Sums of squares for the gap of a 6-state chain with a matrix-product ground state

On an infinite chain with the states |0⟩, |1⟩, |2⟩, |3⟩, |4⟩, |5⟩, Ω has amplitudes ⋯A(s₁)A(s₂)⋯, where
A(0) = [[0,0,2], [0,0,0], [0,0,0]]
A(1) = [[0,1,0], [0,0,1], [0,0,0]]
A(2) = [[1,0,0], [0,2,0], [0,0,1]]
A(3) = [[0,0,0], [0,0,1], [0,0,0]]
A(4) = [[0,0,0], [0,0,0], [2,0,0]]
A(5) = [[0,0,0], [2,0,0], [0,1,0]]
In H = Σhᵢ, each h projects 2 adjacent sites on the kernel of their density matrix in Ω. Bound the bulk gap Δ.

All bounds are rounded outwards (lower ones down, upper ones up). The percentage width comes from the printed bounds, as does the percentage after “at least”, which is rounded down.

The entries of A(s₁)A(s₂) give the 2-site states that occur in Ω:
(1,1): 4|04⟩ + 2|15⟩ + |22⟩
(1,2): 2|05⟩ + 2|12⟩ + |21⟩
(1,3): 2|02⟩ + |11⟩ + |13⟩ + 2|20⟩
(2,1): 2|14⟩ + 4|25⟩ + 2|34⟩ + 2|52⟩
(2,2): |15⟩ + 4|22⟩ + |35⟩ + 2|51⟩
(2,3): |12⟩ + 2|21⟩ + 2|23⟩ + |32⟩ + 4|50⟩
(3,1): 2|24⟩ + 2|42⟩ + 2|55⟩
(3,2): |25⟩ + 2|41⟩ + 2|52⟩
(3,3): |22⟩ + 4|40⟩ + |51⟩ + |53⟩
They span 9 of 36 dimensions. Products of length 2 span all 3×3 matrices and 3 sites have exactly 9 zero-energy states. So on any longer stretch those differ only by their end indices, and Ω is the infinite chain's only one. The range of h, split into the parts P that it does not mix, is the orthogonal complement, spanned by these vectors:
P₁: |00⟩; |01⟩; |03⟩; |10⟩; |30⟩; |31⟩; |33⟩; |43⟩; |44⟩; |45⟩; |54⟩
P₂: |02⟩ − |20⟩; |11⟩ − |13⟩; |02⟩ − |11⟩ − |13⟩
P₃: 2|35⟩ − |51⟩ + |53⟩; |04⟩ − 2|15⟩ + |51⟩ − |53⟩; 2|35⟩ + |40⟩ − |51⟩ − 3|53⟩; |15⟩ − 2|22⟩ + |35⟩ + 3|51⟩ − |53⟩
P₄: |05⟩ − |12⟩ + |32⟩; |05⟩ − |12⟩ + |23⟩ − |32⟩; |05⟩ − |12⟩ − |23⟩ − |32⟩ + |50⟩; |05⟩ − 2|21⟩ + |50⟩
P₅: |14⟩ − |34⟩; |34⟩ + |41⟩ − |52⟩; 2|14⟩ − 2|25⟩ + |34⟩ + |52⟩
P₆: |24⟩ − |42⟩; |24⟩ − |55⟩

The transfer map E(X) = ΣA(s)XA(s)ᵀ is [[1,1,4], [4,4,2], [4,1,1]] on X₁₁,X₂₂,X₃₃, [[2,1], [2,2]] on X₁₂,X₂₃ (likewise transposed) and 1 on X₁₃ (likewise transposed). From (x + 3)(x − 1)²(x − 2)(x − 7)(x² − 4x + 2)² = 0 its top eigenvalue is λ = 7, with left eigenvector L = diag(8, 5, 7) and right R = diag(1, 2, 1). The next in modulus is 3.41, so the correlation length is 1.39.

One site has density matrix [[32,0,0,0,0,0], [0,21,0,5,0,0], [0,0,55,0,0,0], [0,5,0,5,0,0], [0,0,0,0,28,0], [0,0,0,0,0,34]]/175. A single mode Σₓe^(ikx)(Oₓ − ⟨O⟩)Ω is orthogonal to Ω, so Δ is at most its energy f/S, where f and S are the Fourier sums over all x of ⟨O₀†HOₓ⟩ and of the connected Cₓ = ⟨O₀†Oₓ⟩. Cₓ and S come from unrounded values. The 9 best distinct bounds from the |s⟩⟨t|, with k the best multiple of π/2 or π/3 for each O:
O | ⟨O⟩ | C₀, C₁, C₂ | f | k | S | Δ ≤
|0⟩⟨0| | 32/175 | 0.149, −0.0334, 0.0263 | 0.106 − (128/6125) cos k | π | 0.299 | 0.425
|0⟩⟨1| | 0 | 3/25, 0, 64/8575 | 0.1083 − 0.02264 cos k | 0 | 611/4025 | 0.565
|0⟩⟨3| | 0 | 1/35, 0, 0 | 0.0278 − (8/1225) cos k | 0 | 1/35 | 0.745
|2⟩⟨1| | 0 | 3/25, 6/175, 172/8575 | 0.113 + 0.00718 cos k | 0 | 0.268 | 0.449
|2⟩⟨2| | 11/35 | 264/1225, 54/1225, 108/8575 | 0.274 − 0.00510 cos k | 0 | 0.339 | 0.794
|2⟩⟨3| | 0 | 1/35, 2/245, 4/1715 | 0.0267 + 0.00444 cos k | 0 | 43/805 | 0.583
|2⟩⟨5| | 0 | 34/175, 68/1225, 244/8575 | 0.191 + 0.00892 cos k | 0 | 0.417 | 0.480
|4⟩⟨4| | 4/25 | 84/625, −16/625, 0.0266 | 0.0942 − (8/525) cos k | π | 4/15 | 0.411
|5⟩⟨2| | 0 | 11/35, 68/1225, 244/8575 | 0.387 + 0.00518 cos k | 0 | 0.537 | 0.731
Optimizing a plane wave of one tensor B that replaces the A's on 1, 2 sites (45, 270 parameters, 0.3 s) gives Δ ≤ 0.145, 0.125 at k = 0.

Lower bounds. Let εₘ be the least nonzero level of m consecutive terms with open ends. Terms more than 1 apart commute, so their products are ≥ 0, and ‖h‖ ≤ 1. Squaring the block and adding its translates, as Knabe did, then gives Δ ≥ (mεₘ − 1)/(m − 1), which no length below makes positive. More flexibly, a semidefinite program makes Σᵢⱼhᵢhⱼ/(m − |i − j|) − γΣhᵢ/m + Y⊗1 − 1⊗Y ≥ 0 on the block, where Y acts on the excited states of m − 1 terms, within each class of strings that they connect. Over all translates Y cancels and only distant products are missing, so H² ≥ γH and Δ ≥ γ.
m | largest matrix | εₘ ≥ | unknowns in Y | γ | seconds
2 | 35 | 0.1246 | 46 | fails (≈ −0.47) | 0.1
3 | 182 | 0.1358 | 2325 | 0.0542 | 9.6

What mattered at m = 3. Each version of that inequality is limited by a worst block state (uncertified), whose products at distance 0, 1, … add up to about the best γ, in units of its energy. With Y = 0 it has 29, 56, 15% of its energy on successive terms, whereas Y forces equal shares.
version | % of its energy in the leading parts of h | products by distance | γ
Y = 0 | P₃: 28, P₅: 22, P₁: 20, P₄: 16, the rest: 14 | 1.000, −1.332, 0.132 | none
no products beyond distance 1 | P₁: 23, P₂: 19, P₄: 18, P₆: 15, the rest: 25 | 1.000, −1.233 | none
full | P₁: 28, P₄: 19, P₂: 18, P₃: 14, the rest: 21 | 1.0000, −1.0457, 0.0999 | 0.0542
The best trial state puts 30, 2, 12, 5, 20, 31% of its energy in P₁, P₂, P₃, P₄, P₅, P₆.

So 0.0542 ≤ Δ ≤ 0.125, a width of 57% of the upper bound. The level ε₃ exceeds Δ by at least 8.6%. A ring of 5 sites has gap 0.107 (uncertified).